Choosing N-representability conditions beyond P, Q and G: one C–C σ bond and two C–N π bonds of glycolonitrile with its C2–C3 bond stretched to 2.00 Å

Glycolonitrile (C₂H₃NO, SMILES OCC#N, with its heavy atoms numbered from the left), with its C2–C3 bond stretched from 1.45 to 2.00 Å. Bond lengths in Å: C3–N 1.14. We keep 6 electrons in 6 localized RHF/6-31G orbitals, and freeze the other 24. Filled in the mean field: 1 = σ(C2–C3), 2 = π(C3–N), 3 = π′(C3–N). Empty: 4 = σ*(C2–C3), 5 = π*(C3–N), 6 = π*′(C3–N).

H = Σ h_pq E_pq + ½ Σ (pq|rs)(E_pq E_rs − δ_qr E_ps), where E_pq = a_p†a_q + b_p†b_q, and a and b annihilate up and down electrons. Our bounds are for this finite model, defined by these rounded integrals, with h_pq = h_qp, (pq|rs) = (qp|rs) = (rs|pq) and all others zero. All energies are in millihartree.
h11 = −2560, h22 = −2614, h33 = −2613, h44 = −1816, h55 = −2303, h66 = −2302, h12 = 6, h14 = 402, h15 = 4, h24 = 1, h25 = −81, h36 = −82, h45 = −2, h46 = 1
(11|11) = 566, (11|22) = 356, (11|33) = 354, (11|44) = 503, (11|55) = 398, (11|66) = 399, (22|22) = 519, (22|33) = 478, (22|44) = 292, (22|55) = 526, (22|66) = 487, (33|33) = 521, (33|44) = 291, (33|55) = 488, (33|66) = 527, (44|44) = 562, (44|55) = 324, (44|66) = 326, (55|55) = 559, (55|66) = 514, (66|66) = 558
(12|12) = 23, (13|13) = 22, (14|14) = 138, (15|15) = 39, (16|16) = 39, (23|23) = 21, (24|24) = 10, (25|25) = 160, (26|26) = 16, (34|34) = 9, (35|35) = 16, (36|36) = 159, (45|45) = 18, (46|46) = 18, (56|56) = 22
(11|12) = −2, (11|13) = 1, (11|14) = −63, (11|15) = −2, (11|24) = −1, (11|25) = 109, (11|36) = 109, (11|45) = 1, (22|14) = −92, (22|24) = −1, (22|25) = −39, (22|36) = −34, (22|45) = 1, (33|14) = −91, (33|15) = −1, (33|25) = −36, (33|36) = −40, (33|45) = 1, (44|12) = −1, (44|13) = 1, (44|14) = 42, (44|15) = −1, (44|25) = 80, (44|36) = 80, (44|45) = 1, (55|14) = −108, (55|24) = −1, (55|25) = −23, (55|36) = −22, (55|45) = 1, (66|14) = −109, (66|24) = −1, (66|25) = −20, (66|36) = −21, (66|45) = 1
(12|14) = −1, (12|15) = 29, (12|24) = −14, (12|25) = 1, (12|45) = −19, (13|16) = 29, (13|34) = −14, (13|46) = −19, (14|25) = −39, (14|36) = −39, (15|24) = −18, (15|25) = 1, (15|45) = −25, (16|34) = −18, (16|46) = −25, (23|26) = −2, (23|35) = −2, (23|56) = 19, (24|45) = 12, (25|36) = 128, (25|45) = −1, (26|35) = 16, (34|46) = 12, (35|56) = −1

How cheaply can we bound the energy E of the lowest singlet to within 3? The variational 2-RDM (two-electron reduced density matrix) lower bound, or bootstrap, is a semidefinite program. Its unknowns are the one- and two-body moments (expectation values), and it minimizes ⟨H⟩ under conditions that the true state meets. The moments that it finds, the minimizer, need not be those of any state. They can be taken real, and averaged over spin rotations. We start with the sum rules ⟨N⟩ = 6, ⟨E_pq N⟩ = 6⟨E_pq⟩ and ⟨S²⟩ = 0, and with ⟨O†O⟩ ≥ 0 for every O that removes two electrons (the P condition), adds two (Q) or moves one (G). At each step we try further conditions, going on to larger ones, up to a limit, if none gains much. We shortlist them by their results, and from that list keep the cheapest that meets the target, or else the cheapest that gains at least two thirds as much as the best.

For orbital 1, say, α1 = a1†a1, β1 = b1†b1, α1′ = 1 − α1, n1 = E11, m1 = 2 − n1, S1 is its spin, and z1, s1 and d1 project on zero, single and double occupation. A configuration lists the number of electrons in each orbital. The upper bound comes from a truncated configuration-interaction (CI) trial state, here CI with a fixed number of electrons in each group of orbitals (2 in {1,4}, 2 in {2,5}, 2 in {3,6}), at −9457.18. Its main configurations, with their weights rounded down, are 222000 90.7%, 211011 2.2%, 202020 1.9%, 220002 1.8%, 022200 1.7%, 112110 0.43%. We build several such states with the help of full CI, which is affordable here, and pick one with a small error. Full CI also guides the search, by showing how much is left to gain. Numbers are computed in floating point unless they are called proved. Proved bounds are rounded outwards. Unproved energies and gains can be off by 1 in their last digit, as we round them so that they add up. Working uses the printed numbers, an expectation value given without working uses the unrounded moments, and a 0 may be a small number rounded.

Step 1. P, Q and G give −9469.07, which leaves a gap of 11.89. We show a few of the moments, rounded, in units of 10⁻⁴. We mostly pick ones that differ a lot from the trial state's, or that a test below depends on.
moment | meaning | trial state | minimizer
m1m2 | holes in σ(C2–C3) times holes in π(C3–N) | 82 | 272
m1m3 | holes in σ(C2–C3) times holes in π′(C3–N) | 82 | 304
m1n4 | holes in σ(C2–C3) times electrons in σ*(C2–C3) | 866 | 1104
m1n5 | holes in σ(C2–C3) times electrons in π*(C3–N) | 82 | 287
m1n6 | holes in σ(C2–C3) times electrons in π*′(C3–N) | 82 | 307
m2n5 | holes in π(C3–N) times electrons in π*(C3–N) | 1154 | 1331
E52E63 | electrons from π(C3–N) to π*(C3–N) and from π′(C3–N) to π*′(C3–N) | −2814 | −3322
Against the trial state, the minimizer changes the terms of H that move no electrons by +14.7. Among the others, it saves most on moving two electrons from π(C3–N) and π′(C3–N) to π*(C3–N) and π*′(C3–N) (−12.2), then a pair from σ(C2–C3) to σ*(C2–C3) (−4.2).
With K = n4 + n5 + n6 electrons excited, ⟨K(K − 1)⟩/⟨K⟩ would be 1 for double excitations alone. It is 1.16 in the trial state and 1.55 in the minimizer, whose excitations come in larger bunches.

To find the numbered tests, we scan thousands of simple inequalities at the minimizer, and pick a few that it breaks, favouring short ones with a large estimated gain.

Erdahl's T1 condition is ⟨O†O + OO†⟩ ≥ 0 for any sum O of products of three annihilators. The three-body terms cancel.
(1) This tests the amplitude for moving two electrons from π(C3–N) and σ*(C2–C3) to σ(C2–C3) and π*(C3–N) with the T1 operators u = b1a2a5, v = a2b2a4 and w = a1b2a5, writing (u,v) for ⟨u†v + vu†⟩.
(u,u) = ⟨β1α2α5 + β1′α2′α5′⟩ = ⟨½ n5 + ¼ m1m2 − ¼ m1n5 − ¼ m2n5 − ⅓ S1·S2 − ⅓ S1·S5 + ⅓ S2·S5⟩ = ½(806) + ¼(272) − ¼(287) − ¼(1331) − ⅓(−20) − ⅓(14) + ⅓(−168) = 12.5
(v,v) = ⟨α2β2α4 + α2′β2′α4′⟩ = ⟨½ n4 + z2 − ½ m2n4⟩ = ½(579) + 254 − ½(225) = 431
(w,w) = ⟨α1β2α5 + α1′β2′α5′⟩ = ⟨½ n5 + ¼ m1m2 − ¼ m1n5 − ¼ m2n5 − ⅓ S1·S2 + ⅓ S1·S5 − ⅓ S2·S5⟩ = ½(806) + ¼(272) − ¼(287) − ¼(1331) − ⅓(−20) + ⅓(14) − ⅓(−168) ≈ 134
(u,v) = ⟨−a5†b1†b2a4⟩ = ⟨−⅓ E12E54 − ⅙ E52E14⟩ = −⅓(564) − ⅙(−290) ≈ −140
(u,w) = ⟨−a1†b2†b1a2⟩ = ⟨⅔ S1·S2⟩ = ⅔(−20) ≈ −13.3
(v,w) = ⟨a1†a5†a4a2⟩ = ⟨⅙ E12E54 − ⅙ E52E14⟩ = ⅙(564) − ⅙(−290) ≈ 142
For O = 5u + 2v − w, (O,O) = 25(12.5) + 4(431) + 134 + 20(−140) − 10(−13.3) − 4(142) = −1064.5, which is impossible. The trial state gives 293. Mixing in 1064.5/1357.5 ≈ 78% of the trial state would repair it, so alone it can close at most that much of the gap.

T2 is like T1, but for products of a creator followed by two annihilators.
(2) This tests the amplitude for moving two electrons from π(C3–N) and σ*(C2–C3) to σ(C2–C3) and π*(C3–N) with the T2 operators u = E21a4, v = E54a4 and w = E24a1.
(u,u) = ⟨m1 − ½ m1m2 − ½ m1n4 + ½ m2n4 − 2 S1·S2⟩ = 579 − ½(272) − ½(1104) + ½(225) − 2(−20) = 43.5
(v,v) = ⟨½ n5 + d4 − ½ n4n5⟩ = ½(806) + 256 − ½(236) = 541
(w,w) = ⟨m1 − ½ m1m2 − ½ m1n4 + ½ m2n4 − 2 S2·S4⟩ = 579 − ½(272) − ½(1104) + ½(225) − 2(3) = −2.5, which is already impossible
(u,v) = ⟨½ E12E54⟩ = ½(564) = 282
(u,w) = ⟨−½ m1 + ¼ m1m2 + ¼ m1n4 − ¼ m2n4 + S1·S2 − S1·S4 + S2·S4⟩ = −½(579) + ¼(272) + ¼(1104) − ¼(225) + (−20) − (−15) + 3 = −3.75
(v,w) = ⟨−½ E12E54 − ½ E52E14⟩ = −½(564) − ½(−290) = −137
For O = 3u − 2v − w, (O,O) = 9(43.5) + 4(541) + (−2.5) − 12(282) − 6(−3.75) + 4(−137) = −1356.5, which is impossible. The trial state gives 426.

T2′ extends T2 by letting each of its two squares add its own single annihilators, on any of the same orbitals, to O. Braces limit O to some orbitals. Three sets in braces give the orbitals for each of O's three factors. Doublet or quartet limits O to that spin. We can ask that a few orbitals have a positive reduced density matrix, with only the electron numbers and spins that the other orbitals can complete. Its higher moments are new unknowns, shared with any other condition on those orbitals.
A condition's cost is its number of Lagrange multipliers: one for an equation or inequality, and r(r + 1)/2 for each spin block with r rows, which makes 2034 for P, Q and G. Its least eigenvalue is that of its matrix at the current minimizer, in the moments' units, with a row for each distinct product of operators. Its gain is the rise in the bound when we add it and solve again. A density matrix has a row for each allowed state. Higher moments are chosen to make the least eigenvalue as large as possible, even where kept conditions share them.
To search for good orbitals for a type of condition, we estimate the gains of many choices, solve with up to three of the most promising, and list the best. Other candidates may just take the orbitals of a numbered test. In all we solve with 21 conditions, and list 11.
condition | cost | least eigenvalue | gain
(1) alone | 1 | – | 0.12
(1) with any coefficients | 6 | −36 | 0.12
(2) with any coefficients | 6 | −114 | 0.41
T2 on {2,5}†{4}{1,4} | 24 | −55 | 0.64
T1 on {1,4,6} | 37 | −30 | 0.45
quartet T2 on {1,3,4} | 45 | −45 | 0.15
T2′ on {1,4} | 81 | −0.41 | 0.01
T2′ on {2,3,5}†{4}{1,4} | 196 | −55 | 0.66
T1 on {1,3,4,6} | 220 | −60 | 2.44
density matrices of {1,3,4}, {1,3,6} and {1,4,6} | 315 | −5.0 | 1.10
quartet T2 on {1,2,3,4,5}†{1,4,5}{2,4,5} | 465 | −55 | 1.75
We keep T1 on {1,3,4,6}, and the gap falls to 9.45.

Step 2.
moment | meaning | trial state | minimizer
z1 | σ(C2–C3) empty | 189 | 249
m1n5 | holes in σ(C2–C3) times electrons in π*(C3–N) | 82 | 391
m2n4 | holes in π(C3–N) times electrons in σ*(C2–C3) | 82 | 325
S1·S5 | spin correlation of σ(C2–C3) and π*(C3–N) | −3 | 35
E52E63 | electrons from π(C3–N) to π*(C3–N) and from π′(C3–N) to π*′(C3–N) | −2814 | −3223
⟨K(K − 1)⟩/⟨K⟩ is 1.45, against 1.16 in the trial state.

(3) W = S1·S3 − S1·S5 vanishes unless σ(C2–C3) has an unpaired electron. If only orbital 3 has one too, W ≥ −¾, and if only 5 has, W ≥ −¼. If both have, W is 0 in the quartet and ±½√3 in the doublets. So, rounding down, W ≥ −⅞ s1.
⟨⅞ s1 + S1·S3 − S1·S5⟩ = ⅞(54) + (−47) − 35 ≈ −35, which is impossible. The trial state gives 64.

(4) The spin of π*(C3–N) can couple to σ(C2–C3) only while that holds one electron, and S1·S5 is −¾ in a singlet and ¼ in a triplet. So S1·S5 ≤ ¼ s1.
⟨¼ s1 − S1·S5⟩ = ¼(54) − 35 = −21.5, which is impossible. The trial state gives 30. So alone it can close at most 21.5/51.5 ≈ 42% of the gap.

A triangle inequality says that the probabilities of an occupation pattern on three spin orbitals and of its opposite have a nonnegative sum.
We solve with 16 conditions, and list 8.
condition | cost | least eigenvalue | gain
(4) alone | 1 | – | 0.07
T2′ on {1,5} | 81 | −30 | 0.05
density matrix of {1,3,5} | 105 | −4.9 | 0.29
T1 on {1,2,4,5} | 220 | −68 | 2.27
quartet T2 on {1,2,4,5} | 300 | −57 | 1.40
T2′ on {1,4}†{1,4}{2,5} | 336 | −84 | 1.55
all triangle inequalities | 440 | −11 | 0.05
quartet T2 on {1,2,3,4,5}†{1,4,5}{2,4,5} | 465 | −57 | 1.42
We keep T1 on {1,2,4,5}, and the gap falls to 7.18.

Step 3.
moment | meaning | trial state | minimizer
n6 | electrons in π*′(C3–N) | 706 | 797
m1n4 | holes in σ(C2–C3) times electrons in σ*(C2–C3) | 866 | 911
S2·S3 | spin correlation of π(C3–N) and π′(C3–N) | −86 | −120
E32E65 | electrons from π(C3–N) to π′(C3–N) and from π*(C3–N) to π*′(C3–N) | 0 | −185
E52E63 | electrons from π(C3–N) to π*(C3–N) and from π′(C3–N) to π*′(C3–N) | −2814 | −3157

(5) This tests the amplitude for moving two electrons from σ(C2–C3) and σ*(C2–C3) to π(C3–N) and π*(C3–N) with the T1 operators u = a1a4b4, v = a2b4a5 and w = a3b4a6.
(u,u) = ⟨α1α4β4 + α1′α4′β4′⟩ = ⟨½ m1 + d4 − ½ m1n4⟩ = 9
(v,v) = ⟨α2β4α5 + α2′β4′α5′⟩ = ⟨½ m2 − ¼ m2n4 − ¼ m2n5 + ¼ n4n5 − ⅓ S2·S4 + ⅓ S2·S5 − ⅓ S4·S5⟩ = 48
(w,w) = ⟨α3β4α6 + α3′β4′α6′⟩ = ⟨½ m3 − ¼ m3n4 − ¼ m3n6 + ¼ n4n6 − ⅓ S3·S4 + ⅓ S3·S6 − ⅓ S4·S6⟩ = 47
(u,v) = ⟨−a2†a5†a4a1⟩ = ⟨−⅙ E21E54 + ⅙ E51E24⟩ = −13
(u,w) = ⟨−a3†a6†a4a1⟩ = ⟨−⅙ E31E64 + ⅙ E61E34⟩ = −12
(v,w) = ⟨a3†a6†a5a2⟩ = ⟨⅙ E32E65 − ⅙ E62E35⟩ = −25
For O = 2u + v + w, (O,O) = 4(9) + 48 + 47 + 4(−13) + 4(−12) + 2(−25) = −19, which is impossible. The trial state gives 71. So alone it can close at most 19/90 ≈ 21% of the gap.

We solve with 29 conditions, and list 12.
condition | cost | least eigenvalue | gain
(5) alone | 1 | – | 0.09
T1 on {1,2,3} | 37 | 9026 | 0.00
quartet T2 on {1,2,3} | 45 | 10 | 0.00
T2′ on {1,2} | 81 | 22 | 0.00
T2′ on {2,3}†{2,3}{5,6} | 336 | −11 | 0.14
density matrix of {1,3,4,6} | 860 | −0.61 | 0.75
T1 on {1,3,4,5,6} | 875 | −11 | 0.39
quartet T2 on {2,3,4,5,6} | 1275 | −17 | 0.83
quartet T2 on {1,2,4,5,6}†{1,4,5,6}{3,4,5,6} | 1275 | −13 | 0.96
all of T1 | 2695 | −26 | 1.86
quartet T2 on {1,2,4,5,6}†{1,2,4,5,6}{2,3,4,5,6} | 2850 | −27 | 1.67
T2′ on {2,3,5,6}†{3,6}{1,2,3,5,6} | 3181 | −19 | 0.23
We keep all of T1, and the gap falls to 5.32.

Step 4.
moment | meaning | trial state | minimizer
n5 | electrons in π*(C3–N) | 714 | 777
n6 | electrons in π*′(C3–N) | 706 | 768
S3·S6 | spin correlation of π′(C3–N) and π*′(C3–N) | −135 | −161
E61² | a pair from σ(C2–C3) to π*′(C3–N) | 0 | −453
E52E63 | electrons from π(C3–N) to π*(C3–N) and from π′(C3–N) to π*′(C3–N) | −2814 | −3131
Against the trial state, the minimizer changes the terms of H that move no electrons by +7.3. Among the others, it saves most on moving two electrons from π(C3–N) and π′(C3–N) to π*(C3–N) and π*′(C3–N) (−7.5).

We solve with 8 conditions, and list 6.
condition | cost | least eigenvalue | gain
density matrices of {1,3,4,6} and {1,4,5,6} | 1720 | −0.20 | 0.38
quartet T2 on {1,2,4,5,6}†{1,2,4,5,6}{2,3,4,5,6} | 2850 | −12 | 0.50
T2′ on {1,4,5,6} | 2928 | −0.20 | 0.01
T2 on {1,2,3,5,6}†{1,2,3,6}{2,3,5,6} | 7945 | −6.4 | 0.16
T2′ on {1,2,3,5,6} | 10455 | −9.5 | 0.40
T2 on {1,2,3,5,6}†{1,2,3,4,5,6}{1,2,3,4,5,6} | 19140 | −20 | 1.63
We keep T2 on {1,2,3,5,6}†{1,2,3,4,5,6}{1,2,3,4,5,6}, and the gap falls to 3.69.

We stop here, as the conditions have grown too costly.

These four additions cost 22275, and fall short of the target. Leaving out each addition in turn would lose 0.00, 0.00, 0.09 and 1.63. For comparison, P, Q and G would leave 5.32 with all of T1 at a cost of 2695, or 2.96 with all of T2′ at a cost of 30201.

For the conditions that we kept, the Lagrange multipliers write H as a constant plus terms with nonnegative expectation values (a sum-of-squares certificate, too long to print). Rounding them and the trial state, checking in exact arithmetic and rounding the result outwards proves −9460.88 ≤ E ≤ −9457.18.
Evaluating the certificate in the trial state shows where the remaining gap is, rounded so as to add up: 0.17 in P, 0.27 in Q, 0.65 in G, 0.48 in all of T1 and 2.12 in T2 on {1,2,3,5,6}†{1,2,3,4,5,6}{1,2,3,4,5,6}. The other conditions have under 0.01 each. Full CI gives −9459.20, so 2.02 of the gap is the trial state's own error.